Magnetization curves of an Ising model on the oblique lattice, with J₁, J₂, J₃ and J₅

The infinite oblique lattice consists of the integer points (x, y), with metric R² = 3x² + 2xy + 4y². Each site has a spin σ = ±1, and H = Σ J σᵢσⱼ, counting each pair once, with couplings labelled by symmetry class.

class | R² | example | pairs per site
1 | 3 | (0,0) to (1,0) | 1
2 | 4 | (0,0) to (0,1) | 1
3 | 5 | (1,0) to (0,1) | 1
5 | 12 | (2,0) to (0,1), no site at its midpoint | 1

Bound the least energy per site E₀ at each magnetization M from 0 to 1, for (J₁, J₂, J₃, J₅) = (5, −2, 3, 3), (4, 1, −3, −4), (20, 8, 5, 2) and (20, 13, 3, 5).

With spatial averages M = ⟨σ⟩ and C = ⟨σᵢσⱼ⟩, the energy per site is E = J₁C₁ + J₂C₂ + J₃C₃ + J₅C₅. An inequality that holds in every state of a small cluster can be averaged over all the cluster's symmetry images. That makes it a linear constraint on these moments in any configuration, periodic or not. Below, a, b, c, … are the values on a cluster's sites, in order, and brackets give the classes of their pairs. Coexisting domains of two structures attain the chord between their points (M, E). Kanamori's method proves a chord to be E₀ by writing E minus the chord as a sum of nonnegative terms.

For (5, −2, 3, 3), E = 5C₁ − 2C₂ + 3C₃ + 3C₅. A search of periodic cells suggests these structures, with moments (M, C₁, C₂, C₃, C₅):
I: σ = −1 only where x ≡ 0 mod 2 (2-site cell); (0, −1, 1, −1, 1); E = −7
II: σ = −1 only where x ≡ 0 mod 3 (3-site cell); (1/3, −1/3, 1, −1/3, −1/3); E = −17/3
III: σ = +1 everywhere; (1, 1, 1, 1, 1); E = 9

On the pair a (0,0), b (1,0) [in class 1], L₁ = ⟨(1−a)(1−b)⟩ = 1 − 2M + C₁ ≥ 0.
On the triangle a (1,0), b (2,0), c (0,1) [ab in class 1; ac in 3; bc in 5], ⟨(a+b+c)²⟩ = 3 + 2C₁ + 2C₃ + 2C₅ ≥ 1, as the sum is odd, so L₂ = 1 + C₁ + C₃ + C₅ ≥ 0.
Chord I–II is exact, as E − (4M − 7) = 2L₁ + 3L₂ + 2(1 − C₂) ≥ 0.
On (2,0), (0,1) [in class 5], L₃ = ⟨(1−a)(1−b)⟩ = 1 − 2M + C₅ ≥ 0.
On (1,0), (0,1) [in class 3], L₄ = ⟨(1−a)(1−b)⟩ = 1 − 2M + C₃ ≥ 0.
Chord II–III is exact, as E − (22M − 13) = 5L₁ + 3L₃ + 3L₄ + 2(1 − C₂) ≥ 0.

So in a field, with energy E − hM, M = 0 for 0 < h < 4, M = 1/3 for 4 < h < 22 and M = 1 for h > 22. A linear program at fixed M also bounds E₀, starting from the range that the one-site moment leaves each term alone (Fréchet's inequalities). The table gives its bound at the M of I and II as larger clusters are admitted, and the worst gap there, relative to the 7 by which I beats a random arrangement with the same M, which has E = 0.

M | 0 | 1/3 | gap
each term alone (Fréchet) | −13 | −17/3 | 86%
plus L on ≤ 3 sites | −7 | −17/3 | 0

For (4, 1, −3, −4), E = 4C₁ + C₂ − 3C₃ − 4C₅. The candidates are:
IV: σ = −1 only where x + 2y ≡ 0, 1 mod 4 (4-site cell); (0, 0, −1, 0, 1); E = −5
V: σ = −1 only where x − y ≡ 0 mod 3 (3-site cell); (1/3, −1/3, −1/3, −1/3, 1); E = −14/3
III: M = 1, E = −2

On (0,0), (0,1) [in class 2], L₅ = ⟨(1−a)(1−b)⟩ = 1 − 2M + C₂ ≥ 0.
On the sites of L₂, (a+b−c)² ≥ 1 gives L₆ = 1 + C₁ − C₃ − C₅ ≥ 0.
On (0,0), (1,0), (0,1) [ab in 1; ac in 2; bc in 3], (a+b+c)² ≥ 1 gives L₇ = 1 + C₁ + C₂ + C₃ ≥ 0.
Chord IV–V is exact, as E − (M − 5) = (1/2)L₅ + (7/2)L₆ + (1/2)L₇ + (1/2)(1 − C₅) ≥ 0.
Chord V–III is exact, as E − (4M − 6) = L₁ + L₅ + 3L₆ + (1 − C₅) ≥ 0.
So M = 0 for 0 < h < 1, M = 1/3 for 1 < h < 4 and M = 1 for h > 4. At M = 0 the linear program's bound, with Fréchet's inequalities always kept, drops from −5 to −12 without L₆ and −6 without L₇. No other single L matters there.

For (20, 8, 5, 2), E = 20C₁ + 8C₂ + 5C₃ + 2C₅. The candidates are:
VI: σ = −1 only where x + y ≡ 0 mod 2 (2-site cell); (0, −1, −1, 1, −1); E = −25
V: M = 1/3, E = −9
VII: σ = −1 only where x − y ≡ 0 mod 4 (4-site cell); (1/2, 0, 0, 0, 0); E = 0
III: M = 1, E = 35

On the parallelogram a (0,0), b (1,0), c (−1,1), d (0,1) [ab, cd in 1; ad in 2; ac, bd in 3; bc in 5], ⟨(a+b+c+d−1)²⟩ = 5 − 8M + 4C₁ + 2C₂ + 4C₃ + 2C₅ ≥ 1, so L₈ = 2 − 4M + 2C₁ + C₂ + 2C₃ + C₅ ≥ 0.
Chord VI–V is exact, as E − (48M − 25) = 13L₁ + 5L₅ + L₆ + 3L₈ ≥ 0.
Chord V–VII is exact, as E − (54M − 27) = 16L₁ + L₄ + 6L₅ + 2L₈ ≥ 0.
Chord VII–III is exact, as E − (70M − 35) = 20L₁ + 2L₃ + 5L₄ + 8L₅ ≥ 0.
So M = 0 for 0 < h < 48, M = 1/3 for 48 < h < 54, M = 1/2 for 54 < h < 70 and M = 1 for h > 70.

For (20, 13, 3, 5), E = 20C₁ + 13C₂ + 3C₃ + 5C₅. The candidates are:
VI: M = 0, E = −35
VII: M = 1/2, E = 0
III: M = 1, E = 41

Chord VI–VII is exact, as E − (70M − 35) = 17L₁ + (7/2)L₃ + (23/2)L₅ + (3/2)L₈ ≥ 0.
Chord VII–III is exact, as E − (82M − 41) = 20L₁ + 5L₃ + 3L₄ + 13L₅ ≥ 0.
So M = 0 for 0 < h < 70, M = 1/2 for 70 < h < 82 and M = 1 for h > 82.

The searches whose results were kept took under 0.01 s, with candidate clusters and inequalities already listed.